Testing ten moments of two boson modes

The a are boson annihilation operators. Does any state have these means?
  (a) ⟨a₁†a₁⟩ = 0.8, ⟨a₂†a₁⟩ = −0.8, ⟨a₂†a₂⟩ = 0.9, ⟨a₁†a₁²⟩ = 0.2, ⟨a₂†a₁²⟩ = 0.2, ⟨a₁†a₁a₂⟩ = 0, ⟨a₁†²a₁²⟩ = 0.4, ⟨a₂†a₁a₂⟩ = −0.2, ⟨a₁†a₂†a₁²⟩ = −0.4, ⟨a₁†a₂†a₁a₂⟩ = 0.4
  (b) ⟨a₁†a₁⟩ = 1.05, ⟨a₂†a₁⟩ = −0.2, ⟨a₂†a₂⟩ = 0.3, ⟨a₁†a₁²⟩ = −0.4, ⟨a₂†a₁²⟩ = 0.2, ⟨a₁†a₁a₂⟩ = 0.1, ⟨a₁†²a₁²⟩ = 0.8, ⟨a₂†a₁a₂⟩ = −0.05, ⟨a₁†a₂†a₁²⟩ = −0.2, ⟨a₁†a₂†a₁a₂⟩ = 0.05
  (c) ⟨a₁†a₁⟩ = 0.2, ⟨a₂†a₁⟩ = 0.3, ⟨a₂†a₂⟩ = 0.84, ⟨a₁†a₁²⟩ = 0, ⟨a₂†a₁²⟩ = −0.32, ⟨a₁†a₁a₂⟩ = 0, ⟨a₁†²a₁²⟩ = 0.16, ⟨a₂†a₁a₂⟩ = −0.16, ⟨a₁†a₂†a₁²⟩ = 0.08, ⟨a₁†a₂†a₁a₂⟩ = 0.04
  (d) ⟨a₁†a₁⟩ = 1.05, ⟨a₂†a₁⟩ = −0.45, ⟨a₂†a₂⟩ = 0.65, ⟨a₁†a₁²⟩ = 0, ⟨a₂†a₁²⟩ = 0.6, ⟨a₁†a₁a₂⟩ = −0.1, ⟨a₁†²a₁²⟩ = 0.8, ⟨a₂†a₁a₂⟩ = 0, ⟨a₁†a₂†a₁²⟩ = −0.6, ⟨a₁†a₂†a₁a₂⟩ = 0.2

(a) For A = x₁·a₁ + x₂·a₂ + x₃·a₁†a₁ + x₄·a₁†a₂ with real x, every state has ⟨A†A⟩ = xᵀMx ≥ 0. Here Mᵢⱼ is the real part of ⟨Oᵢ†Oⱼ⟩, for the operators O in A. The given means are real, so the adjoint of each operator has the same mean:
  M₁₁ = ⟨a₁†a₁⟩; M₁₂ = ⟨a₂†a₁⟩; M₁₃ = ⟨a₁†a₁²⟩; M₁₄ = ⟨a₂†a₁²⟩
  M₂₂ = ⟨a₂†a₂⟩; M₂₃ = ⟨a₁†a₁a₂⟩; M₂₄ = ⟨a₂†a₁a₂⟩
  M₃₃ = ⟨a₁†a₁⟩ + ⟨a₁†²a₁²⟩; M₃₄ = ⟨a₂†a₁⟩ + ⟨a₁†a₂†a₁²⟩
  M₄₄ = ⟨a₂†a₂⟩ + ⟨a₁†a₂†a₁a₂⟩
With the given numbers, M = [[0.8, −0.8, 0.2, 0.2], [−0.8, 0.9, 0, −0.2], [0.2, 0, 1.2, −1.2], [0.2, −0.2, −1.2, 1.3]]. No principal 2 × 2 minor is negative. Completing squares,
  10xᵀMx = (1/3)(x₁ + 6x₃ − 6x₄)² + (4x₁ − 2x₂ + x₄)² + 5x₂² − (25/3)x₁².

The squared forms are independent, so a negative coefficient makes xᵀMx negative for some x, and no state has these means. For example, A = a₁ + a₂ − a₁†a₂ − a₁†a₁ demands 4⟨a₂†a₁⟩ + 2⟨a₁†a₁⟩ + 2⟨a₂†a₂⟩ − 2⟨a₂†a₁a₂⟩ − 2⟨a₂†a₁²⟩ − 2⟨a₁†a₁a₂⟩ − 2⟨a₁†a₁²⟩ + ⟨a₁†a₂†a₁a₂⟩ + 2⟨a₁†a₂†a₁²⟩ + ⟨a₁†²a₁²⟩ ≥ 0, but 4·(−0.8) + 2·0.8 + 2·0.9 − 2·(−0.2) − 2·0.2 − 2·0.2 + 0.4 + 2·(−0.4) + 0.4 = −0.2.

(b) With the given numbers, M = [[1.05, −0.2, −0.4, 0.2], [−0.2, 0.3, 0.1, −0.05], [−0.4, 0.1, 1.85, −0.4], [0.2, −0.05, −0.4, 0.35]]. Completing squares,
  20xᵀMx = (1/6)(−4x₁ + 6x₂ + 2x₃ − x₄)² + (5/33)(11x₁ − 4x₃ + 2x₄)² + (1/3014)(−142x₃ + 137x₄)² + (3729/137)x₃².

No square has a negative coefficient, which proves nothing by itself. But the means are those of (−2 − 2a₁† + a₂† − a₁†a₂† + 2a₁†² − a₂†²)|0⟩, of squared norm 20.

(c) With the given numbers, M = [[0.2, 0.3, 0, −0.32], [0.3, 0.84, 0, −0.16], [0, 0, 0.36, 0.38], [−0.32, −0.16, 0.38, 0.88]]. Completing squares,
  50xᵀMx = (1/18)(18x₃ + 19x₄)² + (1/10)(10x₁ + 15x₂ − 16x₄)² + (1/78)(39x₂ + 32x₄)² − (17297/1170)x₄².

No state has these means: A = 2a₁ − a₂ + a₁†a₂ − a₁†a₁ demands −6⟨a₂†a₁⟩ + 5⟨a₁†a₁⟩ + 2⟨a₂†a₂⟩ − 2⟨a₂†a₁a₂⟩ + 4⟨a₂†a₁²⟩ + 2⟨a₁†a₁a₂⟩ − 4⟨a₁†a₁²⟩ + ⟨a₁†a₂†a₁a₂⟩ − 2⟨a₁†a₂†a₁²⟩ + ⟨a₁†²a₁²⟩ ≥ 0, but −6·0.3 + 5·0.2 + 2·0.84 − 2·(−0.16) + 4·(−0.32) + 0.04 − 2·0.08 + 0.16 = −0.04.

(d) With the given numbers, M = [[1.05, −0.45, 0, 0.6], [−0.45, 0.65, −0.1, 0], [0, −0.1, 1.85, −1.05], [0.6, 0, −1.05, 0.85]]. Completing squares,
  20xᵀMx = (3/7)(7x₁ − 3x₂ + 4x₄)² + (1/112)(32x₂ − 7x₃ + 18x₄)² + (1/464)(−159x₃ + 58x₄)² − (2079/116)x₃².

No state has these means: A = a₁ − 2a₁†a₂ − a₁†a₁ demands 4⟨a₂†a₁⟩ + 2⟨a₁†a₁⟩ + 4⟨a₂†a₂⟩ − 4⟨a₂†a₁²⟩ − 2⟨a₁†a₁²⟩ + 4⟨a₁†a₂†a₁a₂⟩ + 4⟨a₁†a₂†a₁²⟩ + ⟨a₁†²a₁²⟩ ≥ 0, but 4·(−0.45) + 2·1.05 + 4·0.65 − 4·0.6 + 4·0.2 + 4·(−0.6) + 0.8 = −0.3.